Ground-state bootstrap of a double well coupled to three harmonic modes

On the whole of ℝ⁴, with ħ = 1, H = ½(p_x² + p_y² + p_z² + p_w²) + V and
  V = 0.25(x² − 2)² + 0.5(y − x)² + (z − x/2)² + 0.25(w − z)².
Bound the ground energy E₀ on both sides.

Bounds, including derived ones, are rounded outwards (lower ones down, upper ones up). Widths, growth factors and percentages come from the printed numbers, and keep two significant digits.

Expanded, V = 0.25x⁴ − 0.25x² − xy − xz + 0.5y² + 1.25z² − 0.5zw + 0.25w² + 1. The ground state is invariant under (x, y, z, w) → (−x, −y, −z, −w). The partial derivatives of V are
  V_x = x³ − 0.5x − y − z
  V_y = −x + y
  V_z = −x + 2.5z − 0.5w
  V_w = −0.5z + 0.5w
Stationarity, ⟨[H, O]⟩ = 0, gives
  O = xp_x: ⟨p_x²⟩ = ⟨x⁴⟩ − 0.5⟨x²⟩ − ⟨xy⟩ − ⟨xz⟩
  O = yp_y: ⟨p_y²⟩ = −⟨xy⟩ + ⟨y²⟩
  O = zp_z: ⟨p_z²⟩ = −⟨xz⟩ + 2.5⟨z²⟩ − 0.5⟨zw⟩
  O = wp_w: ⟨p_w²⟩ = −0.5⟨zw⟩ + 0.5⟨w²⟩
  O = xp_y − yp_x: −⟨x³y⟩ − ⟨x²⟩ + 1.5⟨xy⟩ + ⟨y²⟩ + ⟨yz⟩ = 0
  O = xp_z − zp_x: −⟨x³z⟩ − ⟨x²⟩ + 3⟨xz⟩ − 0.5⟨xw⟩ + ⟨yz⟩ + ⟨z²⟩ = 0
So E₀ = ⟨ε⟩, with ε = 0.75x⁴ − 0.5x² − 2xy − 2xz + y² + 2.5z² − zw + 0.5w² + 1.

Every state has ⟨O†O⟩ ≥ 0, and the ground state also has ⟨O†[H, O]⟩ ≥ 0, as O cannot lower its energy. For O = ∂_x + W, with a polynomial W, these are ⟨P⟩ ≥ 0 and ⟨N⟩ ≥ 0, where
  P = xV_x + W² − W_x, N = ½V_xx − 2WV_x + 0.5|∇W|², and likewise in the other variables.

From below:
  O = ∂_x + 0.93x − 0.57y − 0.42z − 0.09w: P₁ = x⁴ + 0.3649x² − 2.0602xy − 1.7812xz − 0.1674xw + 0.3249y² + 0.4788yz + 0.1026yw + 0.1764z² + 0.0756zw + 0.0081w² − 0.93
  O = ∂_y − 0.57x + 0.75y − 0.12z − 0.06w: P₂ = 0.3249x² − 1.855xy + 0.1368xz + 0.0684xw + 1.5625y² − 0.18yz − 0.09yw + 0.0144z² + 0.0144zw + 0.0036w² − 0.75
  O = ∂_z − 0.42x − 0.12y + 1.4z − 0.24w: P₃ = 0.1764x² + 0.1008xy − 2.176xz + 0.2016xw + 0.0144y² − 0.336yz + 0.0576yw + 4.46z² − 1.172zw + 0.0576w² − 1.4
  O = ∂_w − 0.09x − 0.06y − 0.24z + 0.62w: P₄ = 0.0081x² + 0.0108xy + 0.0432xz − 0.1116xw + 0.0036y² + 0.0288yz − 0.0744yw + 0.0576z² − 0.7976zw + 0.8844w² − 0.62
  ε − 0.5P₁ − 0.5P₂ − 0.5P₃ − 0.5P₄ = 0.25x⁴ − 0.93715x² − 0.0982xy − 0.1114xz + 0.0045xw + 0.0473y² + 0.0042yz + 0.0021yw + 0.1458z² − 0.0602zw + 0.02315w² + 2.85
This equals 1.8 + Σ vᵀGv, where the positive pivots of G's Gaussian elimination show that it is a sum of squares:
  v = (x², 1), G = [0.25, −0.506075; −0.506075, 1.05], pivots ≈ 0.25, 0.026
  v = (w, z, y, x), G = [0.02315, −0.0301, 0.00105, 0.00225; −0.0301, 0.1458, 0.0021, −0.0557; 0.00105, 0.0021, 0.0473, −0.0491; 0.00225, −0.0557, −0.0491, 0.075], pivots ≈ 0.023, 0.11, 0.047, 8.3×10⁻⁴
Hence E₀ ≥ 1.8.

Give weight 1 to x and weight 2 to y, z, w and each momentum. Both conditions, for all O up to a total weight, and stationarity, for products of two such O, form a semidefinite program in the moments. Its least and greatest ⟨H⟩ bound E₀, and its duals are checked exactly. The width between the bounds is relative to the zero-point energy, E₀ − min V ≈ 2.53.

constraints | free moments | lower | upper | width | seconds
⟨V⟩ with position moments only | 11 | 0 | none | — | 0.03
weight 2, without ⟨O†[H, O]⟩ ≥ 0 | 8 | 1.92 | none | — | 0.05
weight 2 (10 operators) | 8 | 1.92 | 2.68 | 0.30 | 0.06
weight 3 (18 operators) | 24 | 2.450 | 2.68 | 0.091 | 0.1
weight 4 (54 operators) | 62 | 2.52555 | 2.5277 | 8.5×10⁻⁴ | 2
weight 5 (90 operators) | 172 | 2.5258211 | 2.525840 | 7.5×10⁻⁶ | 14

Trial states give E₀ ≤ 2.72 (Hartree product) and E₀ ≤ 2.5258275 (26 oscillator states a variable). The bootstrap's upper bound passes the first at weight 2.

With constraints left out at weight 4, each bound's distance from the opposite end of the best interval, [2.5258211, 2.5258275], grows by the factor in brackets:

restriction | lower | upper
momenta appear in no product | 2.38 (×530) | 2.68 (×82)
no O above weight 2 mixes variables | 2.501 (×89) | 2.601 (×40)
⟨O†[H, O]⟩ ≥ 0 only to weight 3, stationarity kept | 2.450 (×270) | 2.68 (×82)
no O of weight 4 acts on y | 2.5227 (×11) | 2.561 (×19)
no O of weight 4 acts on z | 2.5233 (×9.1) | 2.563 (×20)

The same constraints bound other means. The further columns are uncertified.

mean of | certified at weight 4 | a loose optimum at weight 2, without ⟨O†[H, O]⟩ ≥ 0 | Hartree product state
x² | [1.2196, 1.2295] | 2.029 | 1.49
y² | [1.386, 1.400] | 2.13 | 1.72
z² | [0.5629, 0.5662] | 0.75 | 0.62
w² | [0.9721, 0.9763] | 1.14 | 1.01
xy | [0.966, 0.978] | 1.73 | 1.22
zw | [0.3157, 0.3196] | 0.49 | 0.30
yw | [0.4053, 0.4129] | 0.76 | 0.61
x⁴ | [2.794, 2.825] | 4.118 | 3.53
p_x² | [0.7229, 0.7298] | 0.49 | 0.96

The loose optimum has ⟨x⁴⟩/⟨x²⟩² = 1.00, as if |x| took a single value, while the true ratio is in [1.848, 1.900]. A Gaussian with variances 0.25, 0.5, 0.32 and 0.71, centred at (1.1, 1.1, 0.56, 0.56), gives E₀ ≤ 2.739, above the best upper bound by 8.4% of the zero-point energy. The harmonic approximation min V + ½Σω, with min V ≈ 0 and ω ≈ 0.60, 0.88, 1.54, 2.45, gives 2.735, which is provably too high.